Coupled CH₃ and CD₃ tops in dimethylgermane

In dimethylgermane (SMILES [CH3][GeH2][CH3]), top 1 is a CH₃ on Ge and top 2 a CD₃ on Ge. Let φᵢ be top i's angle from the potential's minimum, right-handed about the bond that points out to it. With pᵢ = −i∂/∂φᵢ, yᵢ = 1 − cos 3φᵢ and sᵢ = sin 3φᵢ, the model on the torus is, in cm⁻¹,

H = 5.57p₁² + 2.99p₂² − 0.47p₁p₂ + 200y₁ + 200y₂ + 12y₁y₂ − 10s₁s₂.

The potential was fitted to MP2/def2-TZVP energies of relaxed structures (rms error 1 cm⁻¹), and the kinetic terms come from the moments of inertia; the rounded numbers define H. Each pᵢ is conserved modulo 3. Let E(σ₁,σ₂) be the lowest level with pᵢ ≡ σᵢ, and bound E(0,0), E(1,0), E(0,1), E(1,1) and E(1,−1) well enough to order them. All claims are about this model, not about experiment.

Bounds, including derived ones and the separated tops' levels, are rounded outwards (lower ones down, upper ones up), unless marked ≈. The percentage comes from the printed numbers.

First separate the tops, using −0.47p₁p₂ ≥ −0.235(p₁² + p₂²), 12y₁y₂ ≥ 0 and −10s₁s₂ ≥ −5(s₁² + s₂²). Then H ≥ h₁ + h₂, with h₁ = 5.335p₁² + 200y₁ − 5s₁² and h₂ = 2.755p₂² + 200y₂ − 5s₂². Plane waves with a bounded tail give their two lowest levels from below: h₁ has 64.802 and 188.378 for σ = 0, and 64.812 and 188.024 for σ = ±1; h₂ has 47.156 and 138.45 for σ = 0, and 47.156 and 138.445 for σ = ±1. The sum of the two tops' lowest levels bounds a sector's lowest level. The smaller sum with one top excited, β, bounds its next level.

sector | separable bound | β
(0,0) | 111.958 | 203.252
(1,0) | 111.968 | 203.262
(0,1) | 111.958 | 203.247
(1,1) | 111.968 | 203.257
(1,−1) | 111.968 | 203.257

Against the upper bound E(0,0) ≤ 117.902348 found below, this is 5.94 too low (5.0% of E(0,0), in 400 ms), whereas the product state closest to the last Ritz vector below gives E(0,0) ≤ 117.9066, 0.0043 higher. Switching on one coupling at a time (uncertified), −0.47p₁p₂ moves the level by −0.046 and leaves a slack of 3.3; 12y₁y₂ moves the level by 0.28 and leaves a slack of 0.28; −10s₁s₂ moves the level by −0.025 and leaves a slack of 2.4.

In waves with pᵢ = σᵢ + 3kᵢ, the diagonal is the kinetic energy plus 412, and the elements for a step in (p₁, p₂) are −106 for ±(3, 0), −106 for ±(0, 3), 5.5 for ±(3, 3) and 0.5 for ±(3, −3). Keep |kᵢ| ≤ M. The Ritz vector's mean and variance, evaluated exactly, go into Temple's inequality with β. In the table it first beats the separable bound at M = 3, where it is 118.0291 − 74.233/(203.252 − 118.0291) ≈ 117.158 for E(0,0). Differences between sectors are taken before the levels' bounds are rounded.

M | E(0,0) | E(1,0) − E(0,0) | E(0,1) − E(0,0) | E(1,1) − E(1,−1) | time
1 | [−29, 154] | [−196, 186] | [−190, 185] | [−209, 210] | 10 ms
2 | [106, 121] | [−16, 15] | [−16, 16] | [−18, 18] | 20 ms
3 | [117.15, 118.03] | [−1.0, 1.0] | [−1.2, 1.0] | [−1.4, 1.4] | 40 ms
4 | [117.879, 117.905] | [−0.016, 0.039] | [−0.043, 0.029] | [−0.049, 0.049] | 70 ms
5 | [117.90199, 117.90238] | [0.01200, 0.01279] | [−0.0007, 0.0006] | [−0.0009, 0.0009] | 80 ms
6 | [117.902344, 117.902348] | [0.012402, 0.012409] | [0.000161, 0.000173] | [−9×10⁻⁶, 9×10⁻⁶] | 100 ms
7 | [117.902347, 117.902348] | [0.012405, 0.012406] | [0.00016925, 0.00016932] | [−8.7×10⁻⁸, 1.0×10⁻⁸] | 200 ms
8 | [117.902347, 117.902348] | [0.012405, 0.012406] | [0.00016930, 0.00016931] | [−3.862×10⁻⁸, −3.828×10⁻⁸] | 300 ms
9 | [117.902347, 117.902348] | [0.012405, 0.012406] | [0.00016930, 0.00016931] | [−3.8453×10⁻⁸, −3.8451×10⁻⁸] | 300 ms

The sign of E(1,0) − E(0,0) is fixed at M = 5, the sign of E(0,1) − E(0,0) is fixed at M = 6 and the sign of E(1,1) − E(1,−1) is fixed at M = 8. The last row's bounds also put E(1,0) − E(0,1) in [0.012235, 0.012236] and E(1,1) − E(1,0) in [0.00016928, 0.00016929], so the order in dimethylgermane is E(0,0) < E(0,1) < E(1,0) < E(1,1) < E(1,−1). The splitting E(1,0) − E(0,0) is 371.89 to 371.93 MHz. For independent tops the splittings would add; here the mean of E(1,±1) departs from that by an amount in [7.66×10⁻⁹, 7.68×10⁻⁹]. Alone, and uncertified, −0.47p₁p₂ would make E(1,1) − E(1,−1) equal to −5.0×10⁻⁸, and −10s₁s₂ to 6.1×10⁻¹².

Gaps and ratios use the printed bounds unless stated. Intermediate decimals and uncertified values are each rounded from full precision. The conclusions use the row M = 9.